The fourth heavy-hole miniband of a GaAs/AlGaAs superlattice with ten layers in 20.5 nm

At zero in-plane momentum, a heavy hole's envelope u(z) has H = −(d/dz) p (d/dz) + V, with p = (38.1/m) meV nm² for a relative mass m. These model layers repeat without end:

layer | material | d (nm) | V (meV) | m
1 | Al0.2Ga0.8As | 1.5 | 100 | 0.37
2 | GaAs | 2.5 | 0 | 0.35
3 | Al0.4Ga0.6As | 1.5 | 200 | 0.39
4 | GaAs | 2.5 | 0 | 0.35
5 | Al0.2Ga0.8As | 2 | 100 | 0.37
6 | GaAs | 2 | 0 | 0.35
7 | Al0.4Ga0.6As | 2 | 200 | 0.39
8 | GaAs | 2.5 | 0 | 0.35
9 | Al0.3Ga0.7As | 1 | 150 | 0.38
10 | GaAs | 3 | 0 | 0.35

Enclose miniband 4 for all Bloch vectors, in meV.

All bounds are rounded outwards (lower ones down, upper ones up). Widths, gaps and percentages come from the printed bounds.

A free (Neumann) cut lets u jump, so it can only lower the levels. A hard (Dirichlet) one forces u = 0, and can only raise them. Neither leaves any dependence on the Bloch vector. Cutting all ten interfaces leaves boxes with levels V + p(jπ/d)², from j = 0 if free and j = 1 if hard. Here p ≈ 102.97, 108.86, 97.69, 108.86, 102.97, 108.86, 97.69, 108.86, 100.263, 108.86 and pπ²/d² ≈ 451.7, 171.9, 428.5, 171.9, 254.1, 268.6, 241.0, 171.9, 989.6, 119.4. Rounded outwards, the free levels start 0, 0, 0, 0, 0 and the hard ones 120, 172, 172, 172, 269.

Cutting through the middles of layers 1, 3, 5, 7 and 9 leaves five wells.

between layers | lowest free levels ≥ | lowest hard levels ≤
1 and 3 | 39.7, 157.6 | 74.6, 295.1
3 and 5 | 42.3, 151.2 | 69.3, 270.7
5 and 7 | 53.7 | 86.2
7 and 9 | 44.3, 177.3 | 79.0, 308.5
9 and 1 | 27.6, 119.3 | 62.1, 247.5

Sorted, these put miniband 4 in [44.3, 79.0] and miniband 5 above 53.7, which doesn't separate them.

Each level is certified by a count. A layer's solution with end values u and w gives ⟨H − E⟩ = a(u² + w²) − 2buw, where q = √(|E − V|/p), a = pq cot qd and b = pq/sin qd (hyperbolic if E < V). Adding these forms gives an exact Schur complement, a cyclic matrix in which neighbouring interfaces couple by −b (the last by +b if u is antiperiodic). So the levels below E number Σ ⌊qd/π⌋, over layers with E > V, plus that matrix's negative pivots (Wittrick–Williams).

By Floquet theory the bottom of miniband 4 is the fourth antiperiodic level. At E = 65.8, with p and q unrounded in the later columns:

layer | E − V | q | qd | a | b
1 | −34.2 | 0.5763 | 0.864 | 84.95 | 60.79
2 | 65.8 | 0.7775 | 1.944 | −33.11 | 90.88
3 | −134.2 | 1.1720 | 1.758 | 121.51 | 40.68
4 | 65.8 | 0.7775 | 1.944 | −33.11 | 90.88
5 | −34.2 | 0.5763 | 1.153 | 72.49 | 41.64
6 | 65.8 | 0.7775 | 1.555 | 1.34 | 84.64
7 | −134.2 | 1.1720 | 2.344 | 116.63 | 22.17
8 | 65.8 | 0.7775 | 1.944 | −33.11 | 90.88
9 | −84.2 | 0.9164 | 0.916 | 126.87 | 87.49
10 | 65.8 | 0.7775 | 2.332 | −80.70 | 116.94

From the interface before layer 1, the diagonal is 4.25, 51.84, 88.40, 88.40, 39.38, 73.83, 117.97, 83.52, 93.76, 46.17 and the corner entry 116.94. These rounded entries have pivots 4.3, −818, 98.5, 71.6, −76.0, 96.7, 43.8, 72.3, −20.5, 17.9, of the same signs as the exact ones, so the count is 0 + 3 = 3 and the bottom is above 65.8.

The top of miniband 4 is the fourth periodic level. At E = 68.8:

layer | E − V | q | qd | a | b
1 | −31.2 | 0.5504 | 0.826 | 83.583 | 61.427
2 | 68.8 | 0.7950 | 1.987 | −38.305 | 94.639
3 | −131.2 | 1.1589 | 1.738 | 120.436 | 41.079
4 | 68.8 | 0.7950 | 1.987 | −38.305 | 94.639
5 | −31.2 | 0.5504 | 1.101 | 70.779 | 42.390
6 | 68.8 | 0.7950 | 1.590 | −1.662 | 86.557
7 | −131.2 | 1.1589 | 2.318 | 115.431 | 22.520
8 | 68.8 | 0.7950 | 1.987 | −38.305 | 94.639
9 | −81.2 | 0.8999 | 0.900 | 125.973 | 87.908
10 | 68.8 | 0.7950 | 2.385 | −91.675 | 126.070

From the interface before layer 1, the diagonal is −8.092, 45.278, 82.131, 82.131, 32.474, 69.117, 113.769, 77.126, 87.668, 34.298 and the corner entry −126.070. These rounded entries have pivots −8.1, 512, 64.6, 56.0, −127, 83.2, 23.7, 55.8, −72.9, −4.5, of the same signs as the exact ones, so the count is 0 + 4 = 4 and the top is below 68.8.

Bisecting on the same count gives the levels for each choice of cut:

cut at | bottom ≥ | top ≤ | excess over the last row's width | time
every interface | 0 | 172 | 5872% | –
every barrier | 44.3 | 79.0 | 1105% | 0.9 s
middle of layer 1 only | 60.77 | 68.81 | 179% | 0.2 s on average
middle of layer 2 only | 63.0 | 74.1 | 285% | –
middle of layer 3 only | 65.65 | 69.72 | 41% | –
middle of layer 4 only | 62.63 | 69.81 | 149% | –
middle of layer 5 only | 57.3 | 69.7 | 331% | –
middle of layer 6 only | 65.78 | 68.78 | 4.2% | –
middle of layer 7 only | 65.79 | 70.24 | 55% | –
middle of layer 8 only | 61.5 | 73.8 | 327% | –
middle of layer 9 only | 58.0 | 70.8 | 344% | –
middle of layer 10 only | 63.7 | 74.2 | 265% | –
no cut | 65.89 | 68.77 | – | 0.1 s

The free cut in layer 5 loses about 8.6 at the bottom. Adding γu² just after it and subtracting γu² just before it changes nothing in the uncut crystal, but makes the bound 64.88 at γ = 75, 65.89 at γ = 150 and 65.19 at γ = 300 meV nm. These γ are chosen from the uncut crystal's edge state, as about half, once and twice its p(du/dz)/u ≈ 150 there.

With no cut, the bottom is also at most 65.90 and the top at least 68.76, so the width lies in [2.86, 2.88]. Miniband 3 ends in [56.20, 56.21], so the gap below lies in [9.68, 9.70]. Miniband 5 starts in [74.13, 74.14], so the gap above lies in [5.36, 5.38].